The order of the low levels of He₂H₃⁵⁺ (zigzag, R = 1.5 bohr)

Two electrons move in the continuum around fixed nuclei: He(1), H(1), H(2), H(3) and He(2) form a planar zigzag with bonds R and angles of 120°, where R = 1.5. In atomic units Ĥ = h₁ + h₂ + 1/r₁₂, with h = −∇²/2 − 2/r_He(1) − 1/r_H(1) − 1/r_H(2) − 1/r_H(3) − 2/r_He(2). Energies omit the nuclear repulsion, 2·1/1.5 + 2·2/1.5 + 1/2.598 + 2·2/2.598 + 2·2/3.969 + 4/5.196 ≈ 7.702. The point group is C2v, with He(1) at (0, −2.60, −0.21), H(1) at (0, −1.30, 0.54) and H(2) at (0, 0, −0.21) and the others placed by symmetry. Levels are numbered 1¹A₁, 2¹A₁, … in each sector. How much of their order can be proved?

Bounds are rounded outwards (lower ones down, upper ones up). Gaps come from the printed numbers.

The states of h below −1.07 are counted by the eigenvalues above 1 of its Birman–Schwinger kernel. Expanding that in 1925 Sturmians, with a bound on the rest, shows that eigenvalue number 29 is at most 0.988, so there are only 28: 11×a₁ + 8×b₂ + 5×b₁ + 4×a₂. Gaussian orbitals |i⟩ approximate those, and a₁ + b₂ + a₂ more allow for correlation. Bounds on their residuals prove h ≥ Σ eᵢ|i⟩⟨i| − 1.07(1 − P), where P projects on all 31. These are the main ones used below, with their radius about the centre of charge, their mean inverse distance from each kind of centre (which shows where they sit) and their e:

orbital | √⟨r²⟩ | ⟨1/r_He(1)⟩ | ⟨1/r_H(1)⟩ | ⟨1/r_H(2)⟩ | e
1a₁ | 2.36 | 0.93 | 0.60 | 0.53 | −3.826
1b₂ | 2.51 | 1.02 | 0.55 | 0.43 | −3.785
2a₁ | 1.73 | 0.59 | 0.67 | 1.04 | −3.252
2b₂ | 2.05 | 0.60 | 0.84 | 0.61 | −2.669
3a₁ | 2.0 | 0.40 | 0.62 | 0.73 | −2.384

Without repulsion a configuration has its bare energy, the sum of its e. A state with an electron outside P is only known to lie above −3.826 − 1.07 = −4.896, a ceiling on every bound from these orbitals. Bazley's projection restores part of the repulsion: by Cauchy–Schwarz, 1/r₁₂ is at least the operator that is (Q r₁₂ Q)⁻¹ on a set Q of configurations and 0 elsewhere, so that replacement lowers every level. Here Q holds all 961 products, and the true Ĥ in the same space gives upper bounds (52 s). Each gap is relative to the level's distance below the one-electron ion at −3.820.

level | leading configuration (uncertified) | its bare energy | lower | upper | gap
1¹A₁ | (1a₁)² 55% | −3.826 − 3.826 = −7.652 | −7.386 | −7.371 | 0.42%
1³B₂ | 1a₁ 1b₂ 99% | −3.826 − 3.785 = −7.611 | −7.384 | −7.369 | 0.42%
1¹B₂ | 1a₁ 1b₂ 56% | −3.826 − 3.785 = −7.611 | −6.842 | −6.789 | 1.8%
2¹A₁ | 1a₁ 2a₁ 38% | −3.826 − 3.252 = −7.078 | −6.831 | −6.775 | 1.9%
1³A₁ | 1a₁ 2a₁ 96% | −3.826 − 3.252 = −7.078 | −6.699 | −6.683 | 0.56%
2³B₂ | 1b₂ 2a₁ 95% | −3.785 − 3.252 = −7.037 | −6.660 | −6.642 | 0.64%
3¹A₁ | 1a₁ 2a₁ 42% | −3.826 − 3.252 = −7.078 | −6.493 | −6.398 | 3.7%
2¹B₂ | 1b₂ 2a₁ 39% | −3.785 − 3.252 = −7.037 | −6.491 | −6.396 | 3.7%
3³B₂ | 1a₁ 2b₂ 89% | −3.826 − 2.669 = −6.495 | −6.083 | −6.057 | 1.2%
2³A₁ | 1b₂ 2b₂ 86% | −3.785 − 2.669 = −6.454 | −6.059 | −6.032 | 1.2%
3¹B₂ | 1b₂ 3a₁ 43% | −3.785 − 2.384 = −6.169 | −5.958 | −5.893 | 3.1%
4¹A₁ | 1a₁ 3a₁ 41% | −3.826 − 2.384 = −6.210 | −5.951 | −5.891 | 2.9%
5¹A₁ | (2a₁)² 80% | −3.252 − 3.252 = −6.504 | −5.913 | −5.863 | 2.4%
3³A₁ | 1a₁ 3a₁ 84% | −3.826 − 2.384 = −6.210 | −5.832 | −5.810 | 1.1%
4³B₂ | 1b₂ 3a₁ 86% | −3.785 − 2.384 = −6.169 | −5.803 | −5.783 | 1.0%

The same calculation puts every other level at −5.760 or above, so exactly 8·1 + 7·3 = 29 states lie lower, counting each level's spin and spatial degeneracy. The proved order is {1¹A₁, 1³B₂} < {1¹B₂, 2¹A₁} < 1³A₁ < 2³B₂ < {3¹A₁, 2¹B₂} < {3³B₂, 2³A₁} < {3¹B₂, 4¹A₁, 5¹A₁} < 3³A₁ < 4³B₂, with overlapping enclosures in braces. Repulsion puts 2³A₁ below 5¹A₁, although 1b₂ 2b₂ starts 0.050 above (2a₁)².

Separate Temple–Lehmann bounds with correlated Gaussians narrow 1¹A₁ to [−7.371361, −7.3712852], 1³B₂ to [−7.3695032, −7.3694543], 1¹B₂ to [−6.797682, −6.796963], 2¹A₁ to [−6.78378, −6.78344] and 3¹A₁ to [−6.41637, −6.41571]. That sharpens the order to 1¹A₁ < 1³B₂ < 1¹B₂ < 2¹A₁ < 1³A₁ < 2³B₂ < {2¹B₂, 3¹A₁} < {3³B₂, 2³A₁} < {3¹B₂, 4¹A₁, 5¹A₁} < 3³A₁ < 4³B₂.

Where one configuration makes up at least half of both a triplet and a singlet of the same symmetry, the best of these enclosures test Hund's rule. The means are those of the pure configuration in each spin:

configuration | levels | ⟨r₁₂⟩ | ⟨1/r₁₂⟩ | singlet − triplet | lower level
1a₁ 1b₂ | 1³B₂, 1¹B₂ | 4.54, 1.30 | 0.234, 1.08 | [0.5717723, 0.5725402] | triplet